The third electron miniband of an InAs/InP superlattice with eight layers in 22.7 nm

At zero in-plane momentum, an electron's envelope u(z) has H = −(d/dz) p (d/dz) + V, with p = (38.1/m) meV nm² for a relative mass m. These model layers repeat without end:

layer | material | d (nm) | V (meV) | m
1 | InP | 1.2 | 600 | 0.08
2 | InAs | 3.5 | 0 | 0.023
3 | InP | 2.5 | 600 | 0.08
4 | InAs | 4 | 0 | 0.023
5 | InP | 2.5 | 600 | 0.08
6 | InAs | 4 | 0 | 0.023
7 | InP | 1.5 | 600 | 0.08
8 | InAs0.5P0.5 | 3.5 | 300 | 0.05

Enclose miniband 3 for all Bloch vectors, in meV.

All bounds are rounded outwards (lower ones down, upper ones up). Widths, gaps and percentages come from the printed bounds.

A free (Neumann) cut lets u jump, so it can only lower the levels. A hard (Dirichlet) one forces u = 0, and can only raise them. Neither leaves any dependence on the Bloch vector. Cutting all eight interfaces leaves boxes with levels V + p(jπ/d)², from j = 0 if free and j = 1 if hard. Here p ≈ 476.25, 1657, 476.25, 1657, 476.25, 1657, 476.25, 762 and pπ²/d² ≈ 3264, 1335, 752, 1022, 752, 1022, 2089, 614. Rounded outwards, the free levels start 0, 0, 0, 300 and the hard ones 914, 1022, 1022, 1335.

Cutting through the middles of layers 1, 3, 5 and 7 leaves four wells.

between layers | lowest free levels ≥ | lowest hard levels ≤
1 and 3 | 157.8, 889.5 | 301.4, 1566.4
3 and 5 | 163.9, 760.7 | 216.7, 1141.4
5 and 7 | 147.9, 786.4 | 243.7, 1260.2
7 and 1 | 373.1 | 557.7

Sorted, these put miniband 3 in [163.9, 301.4] and miniband 4 above 373.1, which proves a gap between them.

Each level is certified by a count. A layer's solution with end values u and w gives ⟨H − E⟩ = a(u² + w²) − 2buw, where q = √(|E − V|/p), a = pq cot qd and b = pq/sin qd (hyperbolic if E < V). Adding these forms gives an exact Schur complement, a cyclic matrix in which neighbouring interfaces couple by −b (the last by +b if u is antiperiodic). So the levels below E number Σ ⌊qd/π⌋, over layers with E > V, plus that matrix's negative pivots (Wittrick–Williams).

By Floquet theory the bottom of miniband 3 is the third periodic level. At E = 217.2, with p and q unrounded in the later columns:

layer | E − V | q | qd | a | b
1 | −382.8 | 0.8965 | 1.076 | 539.347 | 329.525
2 | 217.2 | 0.3621 | 1.267 | 187.811 | 628.546
3 | −382.8 | 0.8965 | 2.241 | 436.739 | 91.826
4 | 217.2 | 0.3621 | 1.448 | 73.780 | 604.351
5 | −382.8 | 0.8965 | 2.241 | 436.739 | 91.826
6 | 217.2 | 0.3621 | 1.448 | 73.780 | 604.351
7 | −382.8 | 0.8965 | 1.345 | 489.190 | 238.744
8 | −82.8 | 0.3296 | 1.154 | 306.701 | 175.989

From the interface before layer 1, the diagonal is 846.048, 727.158, 624.550, 510.519, 510.519, 510.519, 562.970, 795.891 and the corner entry −175.989. These rounded entries have pivots 846, 599, −35.2, 750, 23.5, 152, −1833, 3.2, of the same signs as the exact ones, so the count is 0 + 2 = 2 and the bottom is above 217.2.

The top of miniband 3 is the third antiperiodic level. At E = 220.1:

layer | E − V | q | qd | a | b
1 | −379.9 | 0.8931 | 1.072 | 538.340 | 329.974
2 | 220.1 | 0.3645 | 1.276 | 183.485 | 631.084
3 | −379.9 | 0.8931 | 2.233 | 435.250 | 92.277
4 | 220.1 | 0.3645 | 1.458 | 68.371 | 607.680
5 | −379.9 | 0.8931 | 2.233 | 435.250 | 92.277
6 | 220.1 | 0.3645 | 1.458 | 68.371 | 607.680
7 | −379.9 | 0.8931 | 1.340 | 488.017 | 239.234
8 | −79.9 | 0.3238 | 1.133 | 303.814 | 177.255

From the interface before layer 1, the diagonal is 842.154, 721.825, 618.735, 503.621, 503.621, 503.621, 556.388, 791.831 and the corner entry 177.255. These rounded entries have pivots 842, 593, −53.4, 663, −53.3, 663, −0.29, 11033, of the same signs as the exact ones, so the count is 0 + 3 = 3 and the top is below 220.1.

Bisecting on the same count gives the levels for each choice of cut:

cut at | bottom ≥ | top ≤ | excess over the last row's width | time
every interface | 0 | 1022 | 3.6×10⁴% | –
every barrier | 163.9 | 301.4 | 4708% | 0.6 s
middle of layer 1 only | 203.9 | 281.5 | 2613% | 0.1 s on average
middle of layer 2 only | 206 | 457 | 8676% | –
middle of layer 3 only | 197.3 | 225.5 | 886% | –
middle of layer 4 only | 206 | 473 | 9236% | –
middle of layer 5 only | 214.70 | 221.69 | 144% | –
middle of layer 6 only | 199 | 462 | 9096% | –
middle of layer 7 only | 217.1 | 233.4 | 470% | –
middle of layer 8 only | 214.92 | 222.36 | 160% | –
no cut | 217.20 | 220.06 | – | 0.1 s

The free cut in layer 3 loses about 20 at the bottom. Adding γu² just after it and subtracting γu² just before it changes nothing in the uncut crystal, but makes the bound 213.71 at γ = −800, 217.20 at γ = −1600 and 213.49 at γ = −3200 meV nm. These γ are chosen from the uncut crystal's edge state, as about half, once and twice its p(du/dz)/u ≈ −1596 there.

With no cut, the bottom is also at most 217.21 and the top at least 220.05, so the width lies in [2.84, 2.86]. Miniband 2 ends in [196.66, 196.67], so the gap below lies in [20.53, 20.55]. Miniband 4 starts in [472.08, 472.09], so the gap above lies in [252.02, 252.04].